Is there a gap in a qutrit chain with the moves 01 ↔ 22 and 10 ↔ 11?

Each site of an infinite chain has the states |0⟩, |1⟩, |2⟩, and H = Σhᵢ, where hᵢ acts on 2 consecutive sites as P₁ + P₂ + P₃, with orthogonal projectors on
P₁: 2|01⟩ + |22⟩
P₂: |10⟩ − 2|11⟩
P₃: |21⟩
Bound Δ, the infimum of the positive spectrum over all finite defects and domain walls between zero-energy states.

All bounds are rounded outwards (lower ones down, upper ones up). The percentage width comes from the printed bounds, as does the percentage after “at least”, which is rounded down.

Up to period 3, the repeating patterns on which no term acts are 0, 02 and 002.

Upper bounds. H maps a finite defect in such patterns only to other shapes and positions of it, and any positive level among these is at least Δ. A search of hundreds of defects for low levels gave these examples:
- …000 2102 000… and …000 2112 000… form a closed class, which stays in place. On it 5H = [[6,−2], [−2,9]]. Here the lowest level is 1.
- …000 102 000…, …000 112 000…, …000 2202 000… and …000 2212 000… form a closed class, which stays in place. On it 5H = [[5,−2,2,0], [−2,8,0,2], [2,0,1,0], [0,2,0,6]]. Here the lowest level is at most 0.01669, a root of 125x⁴ − 500x³ + 625x² − 250x + 4.
- …000 1 2020…, …000 22 2020…, …000 201 0202…, …000 2011 2020…, …000 2221 2020… and …000 121 2020… form a closed class, which stays in place. On it 5H = [[4,2,0,0,0,0], [2,2,2,0,0,0], [0,2,5,−2,0,0], [0,0,−2,8,2,0], [0,0,0,2,7,2], [0,0,0,0,2,9]]. Here the lowest level is at most 0.0139429.

On 3 sites, h₁+h₂ splits the strings on which it acts into connected classes:
001 022 (and 1 more with this spectrum): [[4,2], [2,1]]/5, eigenvalues 0, 1
010 011 220 221: [[5,−2,2,0], [−2,8,0,2], [2,0,1,0], [0,2,0,6]]/5, characteristic polynomial 125x⁴ − 500x³ + 625x² − 250x + 4, eigenvalues 0.0167, 0.818, 1.18, 1.98
012 201 222: [[4,0,2], [0,4,2], [2,2,2]]/5, eigenvalues 0, 4/5, 6/5
021 (and 2 more with this spectrum): 1
100 101 110 111 122: [[1,0,−2,0,0], [0,5,0,−2,2], [−2,0,5,−2,0], [0,−2,−2,8,0], [0,2,0,0,1]]/5, characteristic polynomial x(25x² − 30x + 1)(25x² − 70x + 41), eigenvalues 0, (3 − 2√2)/5, (7 − 2√2)/5, (3 + 2√2)/5, (7 + 2√2)/5
210 211: [[6,−2], [−2,9]]/5, eigenvalues 1, 2

Lower bounds. Let εₘ be the least nonzero level of m consecutive terms with open ends. Terms more than 1 apart commute, so their products are ≥ 0, and ‖h‖ ≤ 1. Squaring the block and adding its translates, as Knabe did, then gives Δ ≥ (mεₘ − 1)/(m − 1), which no length below makes positive. More flexibly, a semidefinite program makes Σᵢⱼhᵢhⱼ/(m − |i − j|) − γΣhᵢ/m + Y⊗1 − 1⊗Y ≥ 0 on the block, where Y acts on the excited states of m − 1 terms, within each class of strings that they connect. Over all translates Y cancels and only distant products are missing, so H² ≥ γH and Δ ≥ γ.
m | largest matrix | εₘ ≥ | in the class of | unknowns in Y | γ | seconds
2 | 5 | 0.0166 | 010 | 3 | fails (≈ −0.92) | 0.02
3 | 12 | 0.00346 | 1000 | 31 | fails (≈ −0.092) | 0.05
4 | 30 | 0.00247 | 10000 | 239 | 0.00227 | 0.3
5 | 75 | 0.00354 | 100002 | 1621 | 0.0139428 | 2
6 | 202 | 0.00392 | 0000100 | – | not run | 0.2

What mattered at m = 5. Each version of that inequality is limited by a worst block state (uncertified), whose products at distance 0, 1, … add up to about the best γ, in units of its energy. With Y = 0 it has 14, 15, 37, 34, ≈0% of its energy on successive terms, whereas Y forces equal shares.
version | % of its energy in the leading parts of h | products by distance | γ
Y = 0 | P₂: 55, P₁: 40, P₃: 5 | 1.000, −1.249, 0.009, 0.001, ≈0 | none
no products beyond distance 1 | P₂: 73, P₁: 27, the rest: <1 | 1.000, −1.339 | none
full | P₁: 51, P₂: 41, P₃: 8 | 1.0000, −0.9948, 0.0087, ≈0, ≈0 | 0.0139428

So 0.0139428 ≤ Δ ≤ 0.0139429, a width of under 0.001% of the upper bound. The level ε₆ ≤ 0.00393, with ≈0, ≈0, ≈0, 25, 59, 16% of its energy on successive terms (averaged over its degenerate states), lies at least 71% below Δ: the ends put it inside the bulk gap.